16 spin-polarized electrons on Haldane's sphere at 2l = 24 with gate-screened repulsion

N = 16 spin-polarized electrons share the 25 orbitals of one Landau level on a sphere, a finite shell with l = 12. That is the value 2l = (3/2) N of the conjugate Laughlin ν = 2/3 state. With n_m the number of pairs of angular momentum 2l − m (m odd), and Haldane's pseudopotentials V_m as coefficients,
H = 0.1446 n₁ + 0.0464 n₃ + 0.0251 n₅ + 0.0168 n₇ + 0.0126 n₉ + 0.0102 n₁₁ + 0.0086 n₁₃ + 0.0076 n₁₅ + 0.0069 n₁₇ + 0.0065 n₁₉ + 0.0062 n₂₁ + 0.006 n₂₃.
These are the rounded values for 1/r − 1/√(r² + 4) (in units of e²/εℓ) in the n = 0 Landau level, with r the chord in magnetic lengths ℓ and radius √12. There is no neutralizing background. Bound the ground-state energy E.

Bounds are rounded outwards (lower ones down, upper ones up), and the certificate's constant down. Gaps come from the printed numbers, and the shares of the excess are rounded to sum to 100%.

The 12 numbers n_m ≥ 0 sum to 120. Spread evenly over the pair states they give 4.6412, the mean energy of all 2,042,975 states. The occupations 1100011111111000001111110 of the L_z orbitals give E ≤ 4.2624. An unrestricted determinant (0.1 s) gives E ≤ 4.1786. The best vector in 45,207 occupation states (5 s) gives E ≤ 4.0336. Gaps to the best upper bound are given as shares of the 0.6076 gained below that mean.

Minimizing ⟨H⟩ over mean n_m, under conditions that every state obeys, bounds E from below. The rank-k density multipole has the square G_k = 16 + 2 Σ R_k(m) n_m ≥ 0, where the 6j symbol in R_k(m) = 25(−1)^m{12 12 24−m; 12 12 k} makes it a polynomial in x = (24 − m)(25 − m)/312 − 1: R₁ = x, R₂ = (312 x² + x − 104)/207. The nine holes form h_m = n_m − (7/25) w_m ≥ 0 pairs in a channel of w_m states, so n₁ ≥ 329/25, n₃ ≥ 301/25, n₅ ≥ 273/25 and so on.
With G₁ alone, the minimum 1.9029 has n₇ ≈ 93.09 and n₉ = 296/11, where R₁ ≈ −0.019, −0.231 and G₁ = 0. Dually, with rounded multipliers, every V_m ≥ 0.0171 + 0.0199 R₁, and Σ R_k n_m ≥ −8, so E ≥ 120·0.0171 − 8·0.0199 ≥ 1.8928.
With G₁ and G₂ alone, the minimum 2.5854 has n₃ ≈ 6.52, n₅ ≈ 83.87 and n₂₃ ≈ 29.60, where R₂ ≈ −0.152, −0.430, 0.981 and G₁ = G₂ = 0. Dually, again with rounded multipliers, every V_m ≥ 0.0268 + 0.0500 R₁ + 0.0294 R₂, so E ≥ 120·0.0268 − 8·0.0794 ≥ 2.5808.
With G₁, …, G₃ alone, the minimum 3.1661 has n₃ ≈ 52.52, n₅ ≈ 10.06, n₁₃ ≈ 40.18 and n₁₅ ≈ 17.24, where R₃ ≈ −0.449, −0.312, 0.391, 0.173 and G₁ = G₂ = G₃ = 0.
With G₁, …, G₄ alone, the minimum 3.5930 has n₁ ≈ 5.61, n₃ ≈ 45.48, n₉ ≈ 8.59, n₁₁ ≈ 48.09 and n₂₃ ≈ 12.24, where R₄ ≈ −0.298, −0.287, 0.202, −0.134, 0.936 and G₁ = G₂ = G₃ = G₄ = 0.
Each row gives the bound, and the multipole that its minimum violates most, both from unrounded n_m.
conditions | E ≥ | gap | worst multipole | time
G_k, k ≤ 1 | 1.9029 | 351% | G₂ = −100 | <1 ms
G_k, k ≤ 2 | 2.5854 | 238% | G₃ = −99 | <1 ms
G_k, k ≤ 3 | 3.1661 | 143% | G₄ = −56 | 1 ms
G_k, k ≤ 4 | 3.5930 | 73% | G₁₁ = −48 | 2 ms
G_k, k ≤ 5 | 3.7141 | 53% | G₉ = −24 | 2 ms
G_k, k ≤ 6 | 3.7141 | 53% | G₉ = −24 | 3 ms
G_k, k ≤ 8 | 3.7141 | 53% | G₉ = −24 | 4 ms
G_k, k ≤ 10 | 3.7366 | 49% | G₁₁ = −27 | 5 ms
G_k, k ≤ 12 | 3.7627 | 45% | G₁₃ = −11 | 5 ms
G_k, k ≤ 16 | 3.8016 | 38% | G₂₁ = −5.2 | 10 ms
G_k, k ≤ 20 | 3.8016 | 38% | G₂₁ = −5.2 | 20 ms
G_k, k ≤ 24 | 3.8053 | 38% | all ≥ 0 | 10 ms
all G_k, holes | 3.9921 | 6.8% | all ≥ 0 | 30 ms
Onsager's choice, subtracting the potential's own multipole expansion, gives 2.2690 (gap 290%).

A rounded certificate for the full linear program subtracts
0.0245 G₁ + 0.01548 G₂ + 0.00597 G₃ + 0.00092 G₇ + 0.00049 G₁₂ + 0.00015 G₁₃ + 0.00096 G₁₄ + 0.06269 h₁ + 0.00007 h₁₁ + 0.00374 h₂₁ + 0.00356 h₂₃
from H, leaving the constant 0.0603304 and pair energies ≥ 0.0327591. So E ≥ 120·0.0327591 + 0.0603304 ≥ 3.9914. The best trial state's excess of 0.0422 over that sits, by unrounded values, in G₃ (29%), G₇ (25%), G₂ (14%), G₁₄ (11%), h₂₁ (7%) and G₁₂ (5%), with the other 9% in smaller terms. The unrounded certificate, which isn't printed, proves the stronger 3.9921.

For cubic O, O†O + OO† has no three-body part, so it constrains the n_m too. Its positivity for O = a†a†a† (T1: 31 blocks up to 4×4, 70 ms) gives 3.9936 (gap 6.6%). Adding O = a†a†a (T2: 35 blocks up to 12×12, 0.1 s) gives 4.0238 (gap 1.6%). In all, 4.0238 ≤ E ≤ 4.0336, with the lower bound from the run with T2, whose own certificate isn't printed.

The mean n_m for m ≤ 19 at each optimum, and the structure factor from all the unrounded n_m (uncertified):
m | x | spread evenly | linear program | + T1, T2 | best trial
1 | 0.77 | 18.80 | 13.16 | 13.16 | 13.17
3 | 0.48 | 17.20 | 16.84 | 20.15 | 20.93
5 | 0.22 | 15.60 | 26.52 | 18.44 | 16.86
7 | −0.02 | 14.00 | 10.39 | 13.78 | 13.69
9 | −0.23 | 12.40 | 9.44 | 11.23 | 12.14
11 | −0.42 | 10.80 | 7.56 | 10.17 | 10.92
13 | −0.58 | 9.20 | 9.42 | 9.83 | 9.58
15 | −0.71 | 7.60 | 14.18 | 8.40 | 7.98
17 | −0.82 | 6.00 | 6.36 | 6.76 | 6.23
19 | −0.90 | 4.40 | 3.33 | 4.43 | 4.48
G_k/16 for k = 1, …, 12, linear program: 0, 0, 0, 0.17, 1.81, 0.57, 0, 0.58, 0.40, 0.95, 0.83, 0.
+ T1, T2: 0.00, 0.02, 0.09, 0.39, 1.03, 0.76, 0.61, 0.54, 0.47, 0.40, 0.33, 0.27.
Best trial: 0.00, 0.02, 0.13, 0.42, 0.82, 0.87, 0.71, 0.55, 0.42, 0.33, 0.28, 0.26.

Adding ⟨H⟩ ≤ 4.0336 and extremizing each quantity proves that every ground state has 13.16 ≤ ⟨n₁⟩ ≤ 13.32, 19.63 ≤ ⟨n₃⟩ ≤ 21.29, 8.55 ≤ ⟨G₆⟩ ≤ 19.29 and G₁ ≤ 0.397. As L(L + 1) = 156 G₁, its angular momentum is L ≤ 7, out of a possible 72.